Temple and Schur bounds for Fe₃Ni₂ as a 5-site fragment of the triangular lattice

Sites 1, 3, 4 are Fe³⁺ (s = 5/2); sites 2, 5 are Ni²⁺ (s = 1). H = Σ J Sᵢ·Sⱼ over 5 bonds (model values, cm⁻¹):
J = 60 on 1–3, 1–4
J = 30 on 2–3, 4–5
J = 20 on 3–4
Bound E(S), the lowest energy of total spin S, and find the ground state's spin.

Bounds are rounded outwards (lower ones down, upper ones up), and the squared elements w and the terms of Schur's sum are rounded up. Errors and differences come from the printed numbers.

With S(…) summing spins, H is H₀ = 20 S₃·S₄ + 60 S₁·S(3,4) plus V = 30 S₂·S₃ + 30 S₄·S₅. If S(3,4), S(1,3,4) and S(1,3,4,5) have spins a, b and c, H₀ has Kambe's levels ε = −20 a(a+1) + 30 b(b+1) − 437.5. Piece by piece,
  30 S₂·S₃ ≥ −30×1×(5/2 + 1) = −105
  30 S₄·S₅ ≥ −30×1×(5/2 + 1) = −105
So V ≥ −105 − 105 = −210.

By Weyl, a sector's nth level is at least its nth ε − 210; ρ is this bound for n = 2. Its first Kambe state has ⟨H⟩ = η ≥ E, where each bond of V adds J × projection factors × the dot product of the groups it joins. V's squared elements w to other states follow from 6j symbols, and only nonzero ones are listed. Temple gives E ≥ η − Σw/(ρ − η) if η < ρ. The Schur complement gives E ≥ L if L < ρ and Σ w/(ε − 210 − L) ≤ η − L.

S = 1/2, 18 multiplets: (a, b, c) = (5, 5/2, 3/2) at ε = −775, (4, 3/2, 1/2) at −725, (4, 3/2, 3/2) at −725, (3, 1/2, 1/2) at −655, …
  η = −775 + 30×(6/5)×(−5/2) + 30×(6/7)×(−7/2) = −955, and ρ = −935.
  To (4, 3/2, 1/2) at −725: w = 30²×55/108 < 458.4
  To (4, 3/2, 3/2) at −725: w = (2×30 + 3×30)²×11/108 < 2292
  Temple: E ≥ −955 − 2750.4/20 ≥ −1092.6, worse than Weyl's −985.
  Schur: L = −998.4 works, as 458.4/63.4 + 2292/63.4 ≤ 7.24 + 36.16 = 43.4 ≤ 43.4. Weyl's −985 is better.

S = 3/2, 33 multiplets: (a, b, c) = (5, 5/2, 3/2) at ε = −775, (5, 5/2, 5/2) at −775, (4, 3/2, 1/2) at −725, (4, 3/2, 3/2) at −725, …
  η = −775 + 30×(6/5)×(−1) + 30×(6/7)×(−7/2) = −901. The lowest ε is degenerate, so Weyl's E ≥ −985 stands.

S = 5/2, 42 multiplets: (a, b, c) = (5, 5/2, 3/2) at ε = −775, (5, 5/2, 5/2) at −775, (5, 5/2, 7/2) at −775, (4, 3/2, 3/2) at −725, …
  η = −775 + 30×(6/5)×(3/2) + 30×(6/7)×(−7/2) = −811. The lowest ε is degenerate, so Weyl's E ≥ −985 stands.

S = 7/2, 42 multiplets: (a, b, c) = (5, 5/2, 5/2) at ε = −775, (5, 5/2, 7/2) at −775, (4, 3/2, 5/2) at −725, (4, 5/2, 5/2) at −575, …
  η = −775 + 30×(186/245)×(5/2) + 30×(6/7)×(−1) = −36445/49, between −743.78 and −743.77. The lowest ε is degenerate, so Weyl's E ≥ −985 stands.

Diagonalization certifies −973.3704 ≤ E(1/2) ≤ −973.3703. Errors from that upper end, relative to η − E ≈ −955 + 973.3703 = 18.3703, with Schur and Ritz keeping the lowest Kambe states exactly:
  Weyl: ≥ −985 (63%)
  Temple: ≥ −1092.6 (649%)
  1 state: ≥ −998.4 (136%), ≤ −955 (100%)
  3 states: ≥ −978.6 (28%), ≤ −971.0 (13%)
  5 states: ≥ −973.54 (0.92%), ≤ −973.14 (1.3%)
  10 states: ≥ −973.386 (0.085%), ≤ −973.319 (0.28%)
  16 states: ≥ −973.3704 (<0.01%), ≤ −973.3702 (<0.01%)
Second-order perturbation theory, −955 − 458.4/50 − 2292/50 ≈ −1010.0, is too low by 199% of η − E.

For other spins Weyl gives E(9/2) ≥ −985 from (5, 5/2, 7/2), E(11/2) ≥ −775 from (5, 7/2, 9/2), E(13/2) ≥ −505 from (5, 9/2, 11/2), and no less for the rest. Schur improves that to E(9/2) ≥ −790.8. That leaves S = 1/2, 3/2, 5/2 and 7/2 open. With every sector diagonalized, E(1/2) ≤ −973.3703 and any other spin has E ≥ −934.19, so 1/2 is lowest, by at least 39.1803 cm⁻¹.